Two-electron density-matrix bounds for formylphosphaethyne (PCCHO), (8e, 8o)

The model geometry is planar Cs, with these bond lengths in Å: C1–P 1.55; C1–C2 1.45; C2–O 1.20; C2–H 1.11. Angles: P–C1–C2 180°, O–C2–C1 124°, H–C2–C1 114°. H is the Coulomb Hamiltonian of 8 electrons in the 8 natural orbitals of a ¹A′ CASSCF/cc-pVDZ solution, with 14 inner orbitals (13 a′, 1 a″) kept full. This finite model is defined by its integrals in double precision, and its lower bounds say nothing about the continuum.

Orbitals (Cs labels; main atomic weights):
1 (a′): σ(C2–H); H 1s 44%, C2 2p 38%
2 (a″): π(C–P, C–C, C–O); C2 2p 29%, C1 2p 29%, O 2p 26%
3 (a′): in-plane π(C1–P); P 3p 50%, C1 2p 48%
4 (a″): π(C1–P, C2–O); O 2p 36%, P 3p 30%, C1 2p 22%
5 (a″): π*(C1–P, C2–O); P 3p 35%, C2 2p 24%, O 2p 23%
6 (a′): in-plane π*(C1–P); C1 2p 49%, P 3p 49%
7 (a″): π*(C–P, C–C, C–O); C2 2p 35%, C1 2p 32%, P 3p 18%
8 (a′): σ*(C2–H); H 1s 52%, C2 2p 22%

The determinant Φ with occupations |22220000⟩ lies at −491.8530 hartree. E is H's lowest singlet eigenvalue, in millihartree (mEh) from there, and −E will be called the correlation energy. How closely does each positivity condition bound E, and what does it forbid?

Energy bounds are rounded outwards (lower ones down, upper ones up). The gaps and percentages that follow come from the printed numbers, and are rounded down where marked ≥.

⟨H⟩ is linear in the one- and two-electron density matrices (the moments), so its minimum under conditions that every state obeys is a lower bound, here certified in interval arithmetic. The minimizing moments are called the optimum. With annihilators a, occupations n = a†a and their total N, ⟨B†B⟩ ≥ 0 for any linear combination B of monomials aa (D), a†a† (Q) or a†a (G). For aaa (T1) or a†aa (T2), the three-electron terms cancel in ⟨B†B + BB†⟩ ≥ 0. The moments are spin-invariant, and obey the sum rules ⟨X(N − 8)⟩ = ⟨XS_z⟩ = 0 for X = 1 or a†a. So the 8 electrons form 10 singlet and 18 triplet pairs, as do the 8 holes. The 580 distinct moments fill blocks of these sizes.
operators | A′ | A″
D, Q, spin 0 | 20 | 16
D, Q, spin 1 | 12 | 16
G, spin 0 | 32 | 32
G, spin 1 | 32 | 32
T1, spin 1/2 | 84 | 84
T1, spin 3/2 | 28 | 28
T2, spin 1/2 | 256 | 256
T2, spin 3/2 | 112 | 112

H couples Φ by V = 140 mEh to a function with occupations |21211010⟩ that lies Δ = 1092 above it, so those two alone reach about Δ/2 − √(V² + Δ²/4) = −18. Full CI (900 ¹A′ functions) gives a state Ψ with the leading weights |22220000⟩ 0.870, |21211010⟩ 0.026, |22020200⟩ 0.024, |22202000⟩ 0.020, |22111100⟩ 0.0088, |02220002⟩ 0.0076 and occupations 1.980, 1.930, 1.915, 1.900, 0.109, 0.085, 0.062, 0.019. Ψ proves E ≤ −125.743 and is numerically exact, so a lower bound's gap to that is its own slack. Among cheaper upper bounds, CISD (81 functions) gives −114.5, CISDT (289 functions) gives −114.9 and CISDTQ (611 functions) gives −125.28.

In the ladder, Pauli caps each spin orbital at one electron. An eigenvalue is the least value of a condition's mean square over B with coefficients of norm 1, and the last column has those below −10⁻⁵ of the next two conditions, at each optimum.
conditions | E ≥ | gap | gap over −E | seconds | eigenvalues
D | −3250 | 3124.257 | 2485% | 0.1 | Q −3.0, G −12
D+Pauli | −2704 | 2578.257 | 2050% | 0.2 | Q −1.0, G −5.9
DQ | −1209 | 1083.257 | 861% | 0.2 | G −3.0, T1 −0.50
DG | −138.28 | 12.537 | 10% | 0.3 | Q −0.041, T1 −0.044
DQG | −134.47 | 8.727 | 6.9% | 0.3 | T1 −0.011, T2 −0.018
DQG+T1 | −129.19 | 3.447 | 2.7% | 0.8 | T2 −0.0049
DQG+T2 | −126.677 | 0.934 | 0.74% | 5.0 | T1 −0.00002
DQG+T1+T2 | −126.675 | 0.932 | 0.74% | 5.6 | –

D alone lets orbital 1 [σ(C2–H)] hold 3.87 electrons, and Pauli closes 17% of the D gap.

The D+Pauli optimum violates Q, for example on orbital 1 [σ(C2–H)]. For B = a†₁↑a†₁↓, B†B = (1−n₁↑)(1−n₁↓) = 1 − n₁↑ − n₁↓ + n₁↑n₁↓ has the mean 0.009 in Ψ, but −0.946 in that optimum. In all, Q closes 58% of the D+Pauli gap. Imposing this inequality alone gives E ≥ −2273, or 29% of the gain from Q.

The DQ optimum violates G, for example on orbitals 1 [σ(C2–H)], 6 [in-plane π*(C1–P)] and 8 [σ*(C2–H)]. Take B₁ = a†₈↑a₆↓ and B₂ = a†₁↑a₆↓.
rounded mean of | Ψ | DQ
B₁†B₁ = n₆↓(1−n₈↑) = n₆↓ − n₆↓n₈↑ | 0.042 | 0.073
B₂†B₂ = (1−n₁↑)n₆↓ = n₆↓ − n₁↑n₆↓ | 0.001 | −0.153
B₁†B₂ = −n₆↓a†₁↑a₈↑ | 0.000 | −0.528
The last column's −0.153 for B₂ is already impossible, and the cross term makes it worse. For B = B₁ + B₂, ⟨B†B⟩ = 0.073 − 0.153 − 2×0.528 = −1.136, against 0.043 in Ψ. In all, G closes 99.2% of the DQ gap. Imposing this 2×2 block alone gains next to nothing. All of G on these 3 orbitals gives E ≥ −1207, or 0.2% of the gain from G.

The DG optimum violates Q, for example on orbitals 3 [in-plane π(C1–P)], 4 [π(C1–P, C2–O)] and 5 [π*(C1–P, C2–O)]. Take B₁ = a†₅↑a†₅↓, B₂ = a†₄↑a†₄↓ and B₃ = a†₃↑a†₃↓.
rounded mean of | Ψ | DG
B₁†B₁ = (1−n₅↑)(1−n₅↓) = 1 − n₅↑ − n₅↓ + n₅↑n₅↓ | 0.922 | 0.916
B₂†B₂ = (1−n₄↑)(1−n₄↓) = 1 − n₄↑ − n₄↓ + n₄↑n₄↓ | 0.027 | 0.034
B₃†B₃ = (1−n₃↑)(1−n₃↓) = 1 − n₃↑ − n₃↓ + n₃↑n₃↓ | 0.029 | 0.027
B₁†B₂ = a₅↓a₅↑a†₄↑a†₄↓ = a†₄↑a†₄↓a₅↓a₅↑ | −0.141 | −0.178
B₁†B₃ = a₅↓a₅↑a†₃↑a†₃↓ = a†₃↑a†₃↓a₅↓a₅↑ | −0.014 | −0.038
B₂†B₃ = a₄↓a₄↑a†₃↑a†₃↓ = a†₃↑a†₃↓a₄↓a₄↑ | 0.004 | −0.017
For B = B₁ + 4B₂ + 2B₃, the last column gives ⟨B†B⟩ = 0.916 + 16×0.034 + 4×0.027 − 8×0.178 − 4×0.038 − 16×0.017 = −0.280, against 0.350 in Ψ. In all, Q closes 30% of the DG gap. Imposing this 3×3 block alone gives E ≥ −138.23, or 1.3% of the gain from Q. All of Q on these 3 orbitals gives E ≥ −138.23, or 1.3% of that gain.

The DQG optimum violates T1, for example on orbitals 2 [π(C–P, C–C, C–O)], 5 [π*(C1–P, C2–O)] and 7 [π*(C–P, C–C, C–O)]. For B = a₇↑a₅↑a₂↑ (braces are anticommutators), {B†, B} = n₂↑n₅↑n₇↑ + (1−n₂↑)(1−n₅↑)(1−n₇↑) = 1 − n₂↑ − n₅↑ − n₇↑ + n₂↑n₅↑ + n₂↑n₇↑ + n₅↑n₇↑ has the mean 0.001 in Ψ, but −0.003 in that optimum. In all, T1 closes 61% of the DQG gap. Imposing this inequality alone gives E ≥ −134.41, or 1.1% of the gain from T1. All of T1 on these 3 orbitals gives E ≥ −134.41, or 1.1% of that gain.

The DQG optimum violates T2, for example on orbitals 3 [in-plane π(C1–P)], 5 [π*(C1–P, C2–O)], 6 [in-plane π*(C1–P)] and 7 [π*(C–P, C–C, C–O)]. Take B₁ = a†₅↑a₆↑a₃↑ and B₂ = a†₇↑a₆↑a₃↑.
rounded mean of | Ψ | DQG
{B₁†, B₁} = n₃↑(1−n₅↑)n₆↑ + (1−n₃↑)n₅↑(1−n₆↑) = n₅↑ − n₃↑n₅↑ + n₃↑n₆↑ − n₅↑n₆↑ | 0.0034 | 0.0010
{B₂†, B₂} = n₃↑n₆↑(1−n₇↑) + (1−n₃↑)(1−n₆↑)n₇↑ | 0.0028 | −0.0007
{B₁†, B₂} = −[n₃↑n₆↑ − (1−n₃↑)(1−n₆↑)]a†₇↑a₅↑ = (1 − n₃↑ − n₆↑)a†₇↑a₅↑ | 0.0010 | 0.0032
The last column's −0.0007 for B₂ is already impossible, and the cross term makes it worse. For B = B₁ − B₂, ⟨B†B + BB†⟩ = 0.0010 − 0.0007 − 2×0.0032 = −0.0061, against 0.0042 in Ψ. In all, T2 closes 89% of the DQG gap. Imposing this 2×2 block alone gives E ≥ −134.43, or 0.5% of the gain from T2. All of T2 on these 4 orbitals gives E ≥ −134.30, or 2.2% of that gain.

The DQG+T1 optimum violates T2, for example on orbitals 1 [σ(C2–H)], 2 [π(C–P, C–C, C–O)], 5 [π*(C1–P, C2–O)], 7 [π*(C–P, C–C, C–O)] and 8 [σ*(C2–H)]. Take B₁ = a†₇↓a₈↑a₂↑, B₂ = a†₅↓a₈↑a₂↑ and B₃ = a†₈↓a₈↑a₁↑.
rounded mean of | Ψ | DQG+T1
{B₁†, B₁} = n₂↑(1−n₇↓)n₈↑ + (1−n₂↑)n₇↓(1−n₈↑) = n₇↓ − n₂↑n₇↓ + n₂↑n₈↑ − n₇↓n₈↑ | 0.02348 | 0.02264
{B₂†, B₂} = n₂↑(1−n₅↓)n₈↑ + (1−n₂↑)n₅↓(1−n₈↑) | 0.02385 | 0.02104
{B₃†, B₃} = n₁↑n₈↑(1−n₈↓) + (1−n₁↑)(1−n₈↑)n₈↓ | 0.00060 | 0.00057
{B₁†, B₂} = −[n₂↑n₈↑ − (1−n₂↑)(1−n₈↑)]a†₅↓a₇↓ = (1 − n₂↑ − n₈↑)a†₅↓a₇↓ | −0.00274 | −0.00368
{B₁†, B₃} = −[n₈↑ + (1−n₈↑)]a†₂↑a†₈↓a₇↓a₁↑ = −a†₂↑a†₈↓a₇↓a₁↑ | 0.00232 | 0.00284
{B₂†, B₃} = −[n₈↑ + (1−n₈↑)]a†₂↑a†₈↓a₅↓a₁↑ = −a†₂↑a†₈↓a₅↓a₁↑ | −0.00228 | −0.00300
For B = B₁ − B₂ − 8B₃, the last column gives ⟨B†B + BB†⟩ = 0.02264 + 0.02104 + 64×0.00057 + 2×0.00368 − 16×0.00284 − 16×0.00300 = −0.00592, against 0.01761 in Ψ. In all, T2 closes 73% of the DQG+T1 gap. Imposing this 3×3 block alone gains next to nothing. All of T2 on these 5 orbitals gives E ≥ −129.16, or 1.2% of the gain from T2.

The optima's moments, here and above, are uncertified. In this selection, n with no arrow counts both spins, and S is an orbital's spin.
rounded mean of | Ψ | DQG+T1+T2 | DQG+T1 | DQG | DQ
n₁ | 1.980 | 1.980 | 1.978 | 1.977 | 1.000
n₂ | 1.930 | 1.928 | 1.927 | 1.926 | 1.000
n₃ | 1.915 | 1.912 | 1.909 | 1.905 | 1.000
n₄ | 1.900 | 1.898 | 1.896 | 1.885 | 1.000
n₅ | 0.109 | 0.111 | 0.116 | 0.124 | 1.000
n₆ | 0.085 | 0.088 | 0.091 | 0.094 | 1.000
n₇ | 0.062 | 0.063 | 0.063 | 0.067 | 1.000
n₈ | 0.019 | 0.020 | 0.020 | 0.022 | 1.000
a†₆↑a†₆↓a₃↓a₃↑ | −0.160 | −0.162 | −0.164 | −0.170 | 0.011
a†₅↑a†₅↓a₄↓a₄↑ | −0.141 | −0.141 | −0.144 | −0.167 | 0.208
a†₈↑a†₈↓a₁↓a₁↑ | −0.093 | −0.093 | −0.094 | −0.097 | 0.011
S₅·S₇ | −0.021 | −0.021 | −0.019 | −0.015 | 0.131
S₂·S₄ | −0.021 | −0.021 | −0.019 | −0.010 | 0.223

So −126.675 ≤ E ≤ −125.743. CISD provably holds at least 114.5/134.47 ≥ 85.1% of the correlation energy by DQG, and 114.5/126.675 ≥ 90.3% by DQG+T1+T2.